Choosing moments to bound the energy of a seven-site cluster with nine bonds in the Hubbard model

The seven sites have one orbital each, and the nine bonds are 1–2–3–4, 5–6–7, 1–3, 1–4, 1–5 and 2–4. The Hamiltonian is H = −t Σ hᵢⱼ + U Σ nᵢ↑nᵢ↓, where hᵢⱼ = Σσ (c†ᵢσ cⱼσ + h.c.) hops along a bond. Here t = −1 and U = 6, so energies are in units of |t|.

E₀ is the lowest energy of this finite lattice model with five electrons. Which of 11 families of constraints raise a lower bound on it most cheaply?

Bounds are rounded outwards (lower ones down, upper ones up). Unless stated otherwise, gaps and percentages come from the printed numbers.

The one-electron levels are −1.798, −1 (three times), 0.247, 1.453 and 3.098, so five free electrons leave an open shell, with three in the three orbitals at −1, at a total of −6.60. With the interaction, the best determinant found, with Sᶻ = 3/2, gives E₀ ≤ −4.7651, and a Lanczos vector of spin 3/2 over 735 determinants gives E₀ ≤ −5.1948. Their difference, 0.4297, serves as the correlation energy.

A ground state chosen with total Sᶻ = ½ makes the matrix ⟨A†B⟩ positive semidefinite for A, B in any list of operators, and has ⟨A†(Σnᵢ − 5)⟩ = ⟨A†(Sᶻ − ½)⟩ = 0, so the least ⟨H⟩ under these conditions is a lower bound. The first list has 1, cᵢσ, nᵢ, nᵢ↑nᵢ↓, cᵢ↑cᵢ↓, the spins Sᵢ and their adjoints. Operators that lead to an impossible sector are set to annihilate the state. Averaging over the six permutations of the sites that preserve H leaves 155 unknown moments, and the bound is −6.5955, which up to rounding is no better than dropping the interaction. No state has the optimal moments found. They make site 1 empty, single and double with probabilities p₀ = 0.089, p₁ = 0.911 and p₂ = 0.000, for which Cauchy–Schwarz limits √(⟨h₁₂⟩² + ⟨h₁₃⟩² + ⟨h₁₄⟩² + ⟨h₁₅⟩²) to √(8p₁)(√p₀ + √p₂) = 0.81, yet they have √(0.516² + 0.516² + 0.516² + 1.306²) = 1.58.

At site 2 the equations of motion are
  [c₂↑, H] = c₁↑ + c₃↑ + c₄↑ + 6n₂↓c₂↑,
  [n₂↓c₂↑, H] = 6n₂↓c₂↑ + (n₂↓c₁↑ − S⁻₂c₁↓ + c†₁↓c₂↑c₂↓) + (n₂↓c₃↑ − S⁻₂c₃↓ + c†₃↓c₂↑c₂↓) + (n₂↓c₄↑ − S⁻₂c₄↓ + c†₄↓c₂↑c₂↓).
They suggest some of these 11 candidates, each taken together with adjoints, spin-rotated images and i ↔ j:
- Hubbard operators: nᵢ↓cᵢ↑ on the 7 sites
- bond hops: c†ᵢσ cⱼσ′ on the 9 bonds
- bond pairs: cᵢσ cⱼσ′ on the 9 bonds
- spin-dressed electrons: Sᶻᵢcⱼ↑ + S⁻ᵢcⱼ↓ on the 9 bonds
- pair-dressed holes: c†ⱼ↓cᵢ↑cᵢ↓ on the 9 bonds
- electron triples: cᵢ↑cᵢ↓cⱼ↑ on the 9 bonds
- exchange operators: Sᵢ·Sⱼ on the 9 bonds
- distant spin dressings: Sᶻᵢcₖ↑ + S⁻ᵢcₖ↓ on the 5 pairs i, k two bonds apart
- distant pairs: cᵢσ cₖσ′ on the 5 pairs i, k two bonds apart
- two-site density matrices: ρ ⪰ 0 on the 9 bonds
- four-site density matrices: ρ ⪰ 0 on the 8 connected sets of four

Each round tries every candidate left. The table gives the share of the remaining gap that it closes, and in brackets the moments that it adds. Of those that close at least 2% and a third of the round's largest share, the best per added moment is kept. A row ends when its family is kept, and too large means over 3500 moments. We stop after six rounds. Figures for sets whose bounds aren't printed use unrounded values.

candidate | round 1 | round 2 | round 3 | round 4 | round 5 | round 6
Hubbard operators | 40% (64) | 52% (36)
bond hops | 69% (241) | 61% (223) | 36% (223) | 1% (183) | 6% (155) | 6% (133)
bond pairs | 4% (109) | 20% (91) | <0.1% (91) | 0% (75) | 0% (75) | 3% (47)
spin-dressed electrons | 0% (176) | 11% (148) | 64% (206)
pair-dressed holes | 25% (146) | 15% (128) | 11% (190) | 18% (279) | 22% (324)
electron triples | 0% (132) | <0.1% (112) | 0% (112) | <0.1% (100) | <0.1% (100) | 5% (36)
exchange operators | 0% (64) | 0% (64) | 0% (64) | 0% (58) | 0.3% (44) | 0.2% (44)
distant spin dressings | 0% (90) | 0.3% (90) | 11% (112) | 20% (205)
distant pairs | 0% (55) | 0% (55) | 1% (43) | 0.3% (43) | 0% (38) | 0.1% (22)
two-site density matrices | 36% (28)
four-site density matrices | too large | too large | too large | too large | too large | too large

round | added | moments | largest block | seconds for the kept set | E₀ ≥ | gap/correlation energy
1 | two-site density matrices | 183 | 17 | 0.09 | −6.0860 | 207%
2 | Hubbard operators | 219 | 17 | 0.1 | −5.6197 | 99%
3 | spin-dressed electrons | 425 | 25 | 0.3 | −5.3486 | 36%
4 | distant spin dressings | 630 | 33 | 0.4 | −5.3177 | 29%
5 | pair-dressed holes | 954 | 46 | 0.9 | −5.2912 | 22%
6 | electron triples | 990 | 46 | 1.0 | −5.2859 | 21%

The spin-dressed electrons work together with the Hubbard operators: they raise the bound by 0.101 in round 2, but by 0.2711 in round 3. Once the spin-dressed electrons are in, the gain from bond hops falls from 0.155 to 0.002. Leaving one family out of the final set multiplies its gap by 1.03 (two-site density matrices), 3.1 (Hubbard operators), 2.8 (spin-dressed electrons), 1.32 (distant spin dressings), 1.35 (pair-dressed holes) and 1.06 (electron triples).

Here are some uncertified moments of the optima found, beside the symmetry-averaged trial state's. Some spin correlations are left out.

moment | round 1 | round 2 | round 6 | trial state
⟨n₁⟩ | 0.805 | 0.757 | 0.745 | 0.746
⟨n₂⟩ | 0.848 | 0.759 | 0.751 | 0.747
⟨n₅⟩ | 0.589 | 0.641 | 0.687 | 0.686
⟨n₆⟩ | 0.574 | 0.645 | 0.646 | 0.650
⟨n₇⟩ | 0.487 | 0.679 | 0.669 | 0.676
⟨n₁↑n₁↓⟩ | 0.020 | 0.015 | 0.022 | 0.021
⟨n₂↑n₂↓⟩ | 0.004 | 0.001 | 0.001 | 0.001
⟨n₅↑n₅↓⟩ | 0.018 | 0.016 | 0.021 | 0.023
⟨n₆↑n₆↓⟩ | 0.007 | 0.027 | 0.028 | 0.032
⟨n₇↑n₇↓⟩ | 0.001 | 0.008 | 0.008 | 0.009
⟨h₁₂⟩ | −0.608 | −0.504 | −0.472 | −0.471
⟨h₁₅⟩ | −1.032 | −0.975 | −0.832 | −0.763
⟨h₂₃⟩ | −0.503 | −0.501 | −0.506 | −0.506
⟨h₅₆⟩ | −1.065 | −0.997 | −0.986 | −0.986
⟨h₆₇⟩ | −1.013 | −1.054 | −1.021 | −1.042
⟨S₁·S₂⟩ | – | – | 0.071 | 0.089
⟨S₁·S₅⟩ | – | – | −0.215 | −0.190
⟨S₂·S₃⟩ | – | – | 0.101 | 0.123
⟨S₅·S₆⟩ | – | – | −0.169 | −0.172

The mean occupations per one-electron orbital, each rounded on its own, are:

level | round 1 | round 2 | round 6 | trial state
−1.798 | 1.969 | 1.686 | 1.660 | 1.647
−1.000 | 0.993 | 1.053 | 1.013 | 1.007
0.247 | 0.016 | 0.067 | 0.176 | 0.203
1.453 | 0.021 | 0.084 | 0.106 | 0.113
3.098 | 0.014 | 0.004 | 0.018 | 0.016

With the multipliers checked in interval arithmetic, the families kept give −5.2859 ≤ E₀ ≤ −5.1948. For other values of U, here is the bracket with the first list and Hubbard operators, and the share of it that one more family closes. Families that would need 1800 moments or more in the original model are left out.

U | −8 | −2 | 1 | 2 | 4 | 8 | 16
E₀ ≤ | −19.616 | −9.288 | −6.162 | −5.838 | −5.425 | −5.055 | −4.815
E₀ ≥ | −20.788 | −9.749 | −6.369 | −6.230 | −6.092 | −5.999 | −5.941
bond hops | 40% | 62% | 59% | 59% | 58% | 55% | 53%
bond pairs | 0% | 0% | 0% | 0% | 0% | <0.1% | <0.1%
spin-dressed electrons | 27% | 32% | 73% | 75% | 77% | 79% | 80%
pair-dressed holes | 28% | 20% | 15% | 13% | 12% | 8% | 4%
electron triples | 0% | 0% | 0% | 0% | 0% | 0% | 0%
exchange operators | 0% | 0% | 0% | 0% | 0% | 0% | 0%
distant spin dressings | 3% | 4% | 31% | 17% | 9% | 7% | 5%
distant pairs | 0% | 0% | 1% | 0.4% | 0.2% | 0.2% | 0.1%
two-site density matrices | 52% | 38% | 34% | 38% | 44% | 52% | 57%